Torsional levels of pyrrole-3-thiol

Let φ be the C(also bonded to H and N)–C–S–H dihedral angle of pyrrole-3-thiol (SMILES Sc1cc[nH]c1). In cm⁻¹, on 2π-periodic functions,

H = −F d²/dφ² + V, F = 9.83, V = 342 + 68 cos φ + 326 cos 2φ − 58 cos 3φ + 4 cos 4φ − 3 cos 5φ.

V was fitted to MP2/def2-TZVP energies along a relaxed scan (rms error 2 cm⁻¹), and F to the inverse reduced moment of inertia; the rounded numbers define H. Let E₀ < E₁ < … be the levels whose states are even in φ. Bound the ground level E₀ and the spacings above it, and find what they prove about the shape of pyrrole-3-thiol. All claims are about this model, not about experiment.

Bounds, including derived ones, the tabulated min U and any figure marked "at least", are rounded outwards (lower ones down, upper ones up). Percentages come from the printed numbers.

Between 0° and 180°, V peaks at 0° (679.0) and 180° (665.0). The well at 100° has V = 0.21 and V″ = 1390.1, so its harmonic quantum is √(2·9.83·1390.1) = 165.32 and its harmonic ground level 82.87.

For any S(φ), Barta's inequality with exp S gives E₀ ≥ min U, where U = V − 9.83(S″ + S′²). A cosine series S makes U a polynomial in cos φ, whose minimum is checked by Sturm's theorem.

S = −1.418 cos φ − 1.94 cos 2φ gives U ≈ 258.12 − 0.02 cos φ + 259.60 cos 2φ − 3.92 cos 3φ + 77.99 cos 4φ − 3.00 cos 5φ, with the minima 72.11 at 74° and 72.04 at 108°.

S = −0.77 cos φ − 1.844 cos 2φ + 0.176 cos 3φ gives a U with the minima 74.93 at 84° and 74.98 at 113°.

S = −1.2439 cos φ − 2.5025 cos 2φ + 0.0307 cos 3φ − 0.13782 cos 4φ gives a U with the minima 79.15 at 62°, 79.15 at 92° and 79.16 at 117°.

cosines in S | best min U found | distance to the upper bound 80.395681, relative to the zero-point energy 80.2 | time
1 | 0.2 | 100% | 60 ms
2 | 72.0 | 10% | 100 ms
3 | 74.9 | 6.9% | 100 ms
4 | 79.1 | 1.6% | 200 ms
6 | 80.11 | 0.36% | 300 ms
8 | 80.311 | 0.11% | 400 ms
12 | 80.381 | 0.018% | 0.95 s

Excited levels need another argument. Keep cos mφ for m ≤ M. Within the omitted waves H ≥ 9.83m², and only the first 5 of them couple back, so a finite matrix bounds every level from below. That floor passes E₁ only from m ≈ √(235.2/9.83) = 4.9. The upper ends are Ritz values, and the results after this table use M = 16.

M | E₀ | E₁ | time
4 | [60, 90] | [152, 285] | 6 ms
8 | [80.369, 80.452] | [235.11, 235.28] | 8 ms
12 | [80.395679, 80.395685] | [235.16304, 235.16319] | 10 ms
16 | [80.395680, 80.395681] | [235.163072, 235.163073] | 10 ms

In this table Barta's bound with 4 cosines is passed at M = 8. The lowest harmonic level, 82.87, is too high by at least 2.4.

With E₁ in [235.163072, 235.163073], the spacing E₁ − E₀ is 154.76 to 154.77. The same truncation works in the other sector, where the bounds are subtracted before rounding. Among sin mφ, the lowest level is 0.00051267 to 0.00051268 above E₀. E₀ is about 584.6 below the lowest peak, at 180°.

Gaps and ratios use the printed bounds unless stated. Intermediate decimals and uncertified values are each rounded from full precision.